The 4fπ level of NeLi¹²⁺ at R = 4 bohr

An electron in ℝ³ has H = −½Δ − 10/r_A − 3/r_B in atomic units, with A and B fixed 4 apart. In ξ = (r_A+r_B)/4 and η = (r_B−r_A)/4, 4fπ has axial angular momentum m = 1, no node in ξ and 2 nodes in η. We enclose the 4fπ eigenvalue E.

Bounds are rounded outwards (lower ones down, upper ones up). Gaps and percentages come from the printed numbers, unless stated otherwise.

At R = 0 the level is the 4f state of charge 13, at −169/32. 2pπ, 3dπ and 4fπ never cross, so at large R they end at −25/2 (n = 2 on A), −50/9 (n = 3 on A) and −25/8 (n = 4 on A), 4fπ with parabolic numbers n₁ = 0, n₂ = 2. The multipole series −25/8 − 3/R − 18/(5R²) − 54/(25R³) estimates −4.134, without proof.

With E = −(1/8)p², 2r_Ar_B(H−E) splits into
X = −∂(ξ²−1)∂ + 1/(ξ²−1) + p²(ξ²−1) − 52ξ on ξ > 1 and Y = −∂(1−η²)∂ + 1/(1−η²) + p²(1−η²) − 28η on |η| < 1.
Let α be X's lowest eigenvalue, and β Y's third. Both grow with p, and they cancel at the p of 4fπ. So any p and λ with α ≥ λ ≥ −β prove E ≥ −(1/8)p², and the reverse inequalities prove the reverse.

For a lower bound take p = 5.8 and λ = −36.8, and put ν = 52/2p = 130/29 and x = 11.6(ξ−1). Expand in Laguerre functions, f = √x e^(−x/2) Σ cₖLₖ⁽¹⁾(x), whose squared norms go as the binomials C(k+1,1). X is the diagonal 23.2(k+1) − ν(ν−1) − 52, plus D†D with D = x d/dx + x/2 − 101/29, minus 5.8/(x+23.2). D†D is a sum of squares that link neighbouring k. The last term is −1/4 plus more squares, since f²x/(x+23.2) is the minimum of (f−d)² + xd²/23.2 over a second series d with coefficients dₖ. Dropping the squares that reach k ≥ 2 can only lower X + 36.8. It leaves a diagonal tail ≥ 38.5 and this form, exact in the proof and rounded here:
−7.862c₀² + 30.68c₁² + (2.983c₀ + 2c₁)² + 0.25(c₀ − d₀)² + 0.5(c₁ − d₁)² + 0.02155(d₀ − d₁)².
Gaussian elimination, here and below on the exact form, gives the pivots 0.272 (d₀), 1.05 (c₀), 0.519 (d₁), 1.13 (c₁). Each negative one counts an eigenvalue under λ, and with no negative pivot, α ≥ −36.8.

On series Σ (2l+1)uₗPₗ⁽¹⁾(η) of associated Legendre functions, Y − 36.8 has the form Σ C(l+1,2)[(2l+1)(l²+l−64.8)uₗ² + 28(l+2)(uₗ−uₗ₊₁)² + 33.64(l+2)(l+3)(uₗ−uₗ₊₂)²/(2l+3)]. Dropping the squares that reach l ≥ 11 leaves a tail ≥ 67.2 and this symmetric 10×10 band matrix:
l | diagonal | to l+1 | to l+2 | pivot
1 | −23.66 | −84 | −80.74 | −23.7
2 | −173.7 | −336 | −288.3 | 125
3 | −288.1 | −840 | −672.8 | −32.2
4 | 60.78 | −1680 | −1284 | 27665
5 | 1724 | −2940 | −2174 | 3735
6 | 6095 | −4704 | −3391 | 4863
7 | 15224 | −7056 | −4987 | 6747
8 | 31945 | −10080 | −7011 | 11037
9 | 50473 | −13860 | – | 16288
10 | 73077 | – | – | 28653
With 2 negative pivots, β ≥ 36.8 and E ≥ −(1/8)(5.8)² ≥ −4.205.

For an upper bound keep every square, but set the coefficients with k ≥ 2 or l ≥ 11 to zero, which can only raise α and β. At p = 5.75, λ = −36.7 and ν = 104/23, X + 36.7 gives
−8.474c₀² + 29.05c₁² + (3.022c₀ + 2c₁)² + 2(2.022c₁)² + 0.25(c₀ − d₀)² + 0.5(c₁ − d₁)² + 0.02174(d₀ − d₁)² + 0.06522d₁²,
which is about −1.1 at (d₀, c₀, d₁, c₁) = (3, 5, 0, −1), so α < −36.7. Y − 36.7 gives Σ C(l+1,2)[(2l+1)(l²+l−64.7)uₗ² + 28(l+2)(uₗ−uₗ₊₁)² + 33.0625(l+2)(l+3)(uₗ−uₗ₊₂)²/(2l+3)]:
l | diagonal | to l+1 | to l+2 | pivot
1 | −24.75 | −84 | −79.35 | −24.8
2 | −177.1 | −336 | −283.4 | 108
3 | −296.8 | −840 | −661.3 | −83.6
4 | 42.78 | −1680 | −1262 | 11625
5 | 1692 | −2940 | −2136 | 3455
6 | 6042 | −4704 | −3333 | 4439
7 | 15143 | −7056 | −4901 | 5452
8 | 31827 | −10080 | −6891 | 4504
9 | 59824 | −13860 | – | −38219
10 | 103886 | – | – | 146985
With 3 negative pivots, β < 36.7 and E < −4.132.

Keeping N Laguerre and L Legendre terms, and tuning p, gives these bounds on E. The spreads are the distances between the two bounds on α, and on β, at the true p.
N | L | α spread | β spread | lower | upper | gap/(−E) | time
0 | 0 | – | – | −37.3 | none | – | 5 ms
2 | 4 | 0.2 | 28 | −13.2 | −3.6 | 230% | 10 ms
2 | 6 | 0.2 | 11 | −6.74 | −3.94 | 67% | 10 ms
2 | 8 | 0.2 | 3 | −4.44 | −4.13 | 7.4% | 10 ms
2 | 10 | 0.2 | 0.1 | −4.195 | −4.166 | 0.70% | 10 ms
3 | 12 | 0.0005 | 0.001 | −4.16974 | −4.16956 | 0.0043% | 10 ms
4 | 14 | <10⁻¹¹ | 6×10⁻⁶ | −4.16958544 | −4.16958481 | 1.5×10⁻⁵% | 10 ms
4 | 16 | <10⁻¹¹ | 2×10⁻⁸ | −4.1695848491 | −4.1695848473 | 4.3×10⁻⁸% | 10 ms
The first row, with no squares, solves 4p + 26/p − 676/p² = 68.25. With long cuts but one whole group of squares omitted, the bound is −14.4 without p²(1−η²) (245% too low), −7.83 without 28(1−η) (88% too low), −4.84 without D†D (16% too low) and −4.1721 without the differences of the dₖ (0.060% too low). The estimate −4.134 was 0.85% too high.

Uncertified, the eigenfunctions of X and Y for 4fπ have ⟨ξ⟩ = 1.231, ⟨ξ²⟩ = 1.540, ⟨η⟩ = 0.220 and ⟨η²⟩ = 0.258. So ⟨1/r_A⟩ = (1/2)(1.231 + 0.220)/(1.540 − 0.258) = 0.566, ⟨1/r_B⟩ = (1/2)(1.231 − 0.220)/(1.540 − 0.258) = 0.394. Their unrounded values give ⟨−½Δ⟩ = 2.67 and, by the virial theorem, dE/dR = 0.38.

Going through the united atom's n = 4 shell, cuts that reach a gap of 0.01% before rounding give:
level | ξ, η nodes | p | N | L | E
4sσ | 3, 0 | 5.4 | 5 | 9 | [−3.6443, −3.6439]
4pσ | 2, 1 | 5.5 | 5 | 11 | [−3.7544, −3.7541]
4pπ | 2, 0 | 5.4 | 4 | 10 | [−3.6926, −3.6923]
4dσ | 1, 2 | 5.6 | 4 | 12 | [−3.9599, −3.9595]
4dπ | 1, 1 | 5.5 | 4 | 11 | [−3.8367, −3.8365]
4dδ | 1, 0 | 5.5 | 4 | 9 | [−3.7538, −3.7535]
4fσ | 0, 3 | 7.2 | 3 | 14 | [−6.5242, −6.5240]
4fπ | 0, 2 | 5.8 | 3 | 12 | [−4.1698, −4.1695]
4fδ | 0, 1 | 5.6 | 3 | 11 | [−3.9496, −3.9494]
4fφ | 0, 0 | 5.5 | 3 | 9 | [−3.8318, −3.8316]
This proves 4fσ < 4fπ < 4dσ < 4fδ < 4dπ < 4fφ < 4pσ < 4dδ < 4pπ < 4sσ.